Lehmann's bounds on two ³B₁g levels of H₅³⁺ (flat bow tie, R = 2 bohr)

Two electrons move in the continuum around fixed nuclei: the equilateral triangles H(1)–H(2)–H(3) and H(1)–H(4)–H(5), of side R, point in opposite directions from H(1), in one plane, with H(2) on the same side as H(4), where R = 2. In atomic units Ĥ = h₁ + h₂ + 1/r₁₂, with h = −∇²/2 − 1/r_H(1) − 1/r_H(2) − 1/r_H(3) − 1/r_H(4) − 1/r_H(5). Energies omit the nuclear repulsion, 6·1/2 + 2·1/3.464 + 2·1/4 ≈ 4.077. The point group is D2h, with H(1) at (0, 0, 0) and H(2) at (−1.73, 1.00, 0) and the others placed by symmetry. In the sector ³B₁g (transforming like xy), the levels are E₀ ≤ E₁ ≤ …, with each multiplet counted once. Enclose the lowest few together.

Energy bounds are rounded outwards (lower ones and ρ down, upper ones up), and certified gaps are rounded up. The height above E₀ and its percentage come from the printed bounds.

The states of h below −0.605 are counted by the eigenvalues above 1 of its Birman–Schwinger kernel. Expanding that in 1425 Sturmians, with a bound on the rest, shows that eigenvalue number 28 is at most 0.982, so there are only 27: 7×ag + 5×b₃u + 4×b₂u + 2×b₁g + 4×b₁u + 2×b₂g + 2×b₃g + au. Gaussian orbitals |i⟩ approximate those, and b₂u + ag + b₃u + b₂g more allow for correlation. Bounds on their residuals prove h ≥ Σ eᵢ|i⟩⟨i| − 0.605(1 − P), where P projects on all 31. These are the main ones used below, with their radius about the centre of charge, their mean inverse distance from each kind of centre (which shows where they sit) and their e:

orbital | √⟨r²⟩ | ⟨1/r_H(1)⟩ | ⟨1/r_H(2)⟩ | e
1ag | 1.50 | 1.04 | 0.54 | −2.5207
1b₃u | 2.11 | 0.56 | 0.60 | −2.1075
1b₂u | 2.20 | 0.54 | 0.53 | −1.7721
2ag | 2.32 | 0.80 | 0.53 | −1.6362
1b₁g | 2.5 | 0.46 | 0.58 | −1.5523
2b₃u | 3.7 | 0.38 | 0.34 | −1.0405
2b₂u | 3.0 | 0.41 | 0.43 | −0.9622
3b₂u | 4.1 | 0.33 | 0.29 | −0.9166
2b₁g | 4.8 | 0.25 | 0.27 | −0.7711

Without repulsion a configuration has its bare energy, the sum of its e. A state with an electron outside P is only known to lie above −2.5207 − 0.605 = −3.1257, a ceiling on every bound from these orbitals. Bazley's projection restores part of the repulsion: by Cauchy–Schwarz, 1/r₁₂ is at least the operator that is (Q r₁₂ Q)⁻¹ on a set Q of configurations and 0 elsewhere, so that replacement lowers every level.

Alone in Q, a configuration is lifted by 1/⟨r₁₂⟩, which is less than its true ⟨1/r₁₂⟩, while the others stay at their bare energies. The lowest few are:

sector | configuration | bare | ⟨r₁₂⟩ | bare + 1/⟨r₁₂⟩ | ⟨1/r₁₂⟩
³B₁g | 1ag 1b₁g | −2.5207 − 1.5523 = −4.0730 | 2.735 | −3.71 | 0.417
³B₁g | 1b₃u 1b₂u | −2.1075 − 1.7721 = −3.8796 | 2.889 | −3.53 | 0.396
³B₁g | 1ag 2b₁g | −2.5207 − 0.7711 = −3.2918 | 4.770 | −3.08 | 0.247
³B₁g | 2ag 1b₁g | −1.6362 − 1.5523 = −3.1885 | 3.161 | −2.87 | 0.377
³B₁g | 1b₃u 2b₂u | −2.1075 − 0.9622 = −3.0697 | 3.436 | −2.78 | 0.352
³B₁g | 1b₃u 3b₂u | −2.1075 − 0.9166 = −3.0241 | 4.371 | −2.80 | 0.274
³B₁g | 1b₂u 2b₃u | −1.7721 − 1.0405 = −2.8126 | 4.037 | −2.56 | 0.305

That projection supplies a ρ ≤ Eₙ. Take the lowest n Ritz functions ψ of K correlated Gaussians, with upper bounds λ and residuals r = (Ĥ − λ)ψ. If their matrix of (Ĥ − x)(Ĥ − ρ) has k negative eigenvalues, then at least k levels lie between x and ρ, so Eₙ₋ₖ > x. That is Lehmann's bound. Even with half its kinetic energy, h is certified to stay above −3.2. So with T the electrons' kinetic energy and any s > 0, Ĥ + c ≥ (T + s)/2 for c = 6.4 + s/2. Dividing the product by Ĥ + c gives a weighted bound, in which (ρ + c)μ takes the place of ‖r‖² when x is near λ, for a certified μ ≥ 2⟨r|(T + s)⁻¹|r⟩. For comparison, "one by one" estimates the gap from applying that to single functions from the top down, each taking as its ρ the better of the result for the level above and Bazley's bound on it.

³B₁g has 8·2 (ag⊗b₁g) + 6·5 (b₃u⊗b₂u) + 4·1 (b₁u⊗au) + 3·2 (b₂g⊗b₃g) = 56 configurations. With Q made from the lowest orbitals:

orbitals | size of Q | E₀ ≥ | E₁ ≥ | E₂ ≥
3 | 1 | −4.0730 | −3.5335 | −3.2918
6 | 3 | −3.7076 | −3.5220 | −3.2918
9 | 5 | −3.7069 | −3.5134 | −3.2918
13 | 11 | −3.7019 | −3.5096 | −3.2918
27 | 42 | −3.6961 | −3.5058 | ceiling
29 | 49 | −3.6942 | −3.5048 | ceiling
31 | 56 | −3.6938 | −3.5035 | ceiling

Take n = 2, ρ = −3.126, s = 1 and c = 6.9. In brackets is each Ritz value's gap to its weighted lower bound, with both rounded outwards:

K | λ₀ | λ₁ | seconds
4 | −3.600 (0.755) | −3.435 (0.764) | 0.4
8 | −3.654 (0.264) | −3.466 (0.373) | 0.9
16 | −3.671 (0.098) | −3.482 (0.154) | 2.2
32 | −3.676 (0.026) | −3.488 (0.035) | 5.3
64 | −3.6774 (0.0039) | −3.4895 (0.0065) | 16
128 | −3.67763 (0.00058) | −3.48978 (0.00085) | 60

At K = 128, the certified gaps compare with the estimates from the matrix's diagonal alone:

level | ‖r‖²/(ρ − λ) | unweighted gap | μ(ρ + c)/(ρ − λ) | weighted gap | one by one
E₀ | 0.0592/0.55163 ≈ 0.11 | 0.11 | 8.33×10⁻⁵·3.774/0.55163 ≈ 0.00057 | 0.00058 | 0.0015
E₁ | 0.0429/0.36378 ≈ 0.12 | 0.12 | 8.07×10⁻⁵·3.774/0.36378 ≈ 0.00084 | 0.00085 | 0.00084

level | leading configurations (uncertified) | best enclosure | height above E₀
E₀ | 1ag 1b₁g 94% | [−3.67821, −3.67763] | —
E₁ | 1b₃u 1b₂u 93% | [−3.49063, −3.48978] | [0.18700, 0.18843] (±0.38%)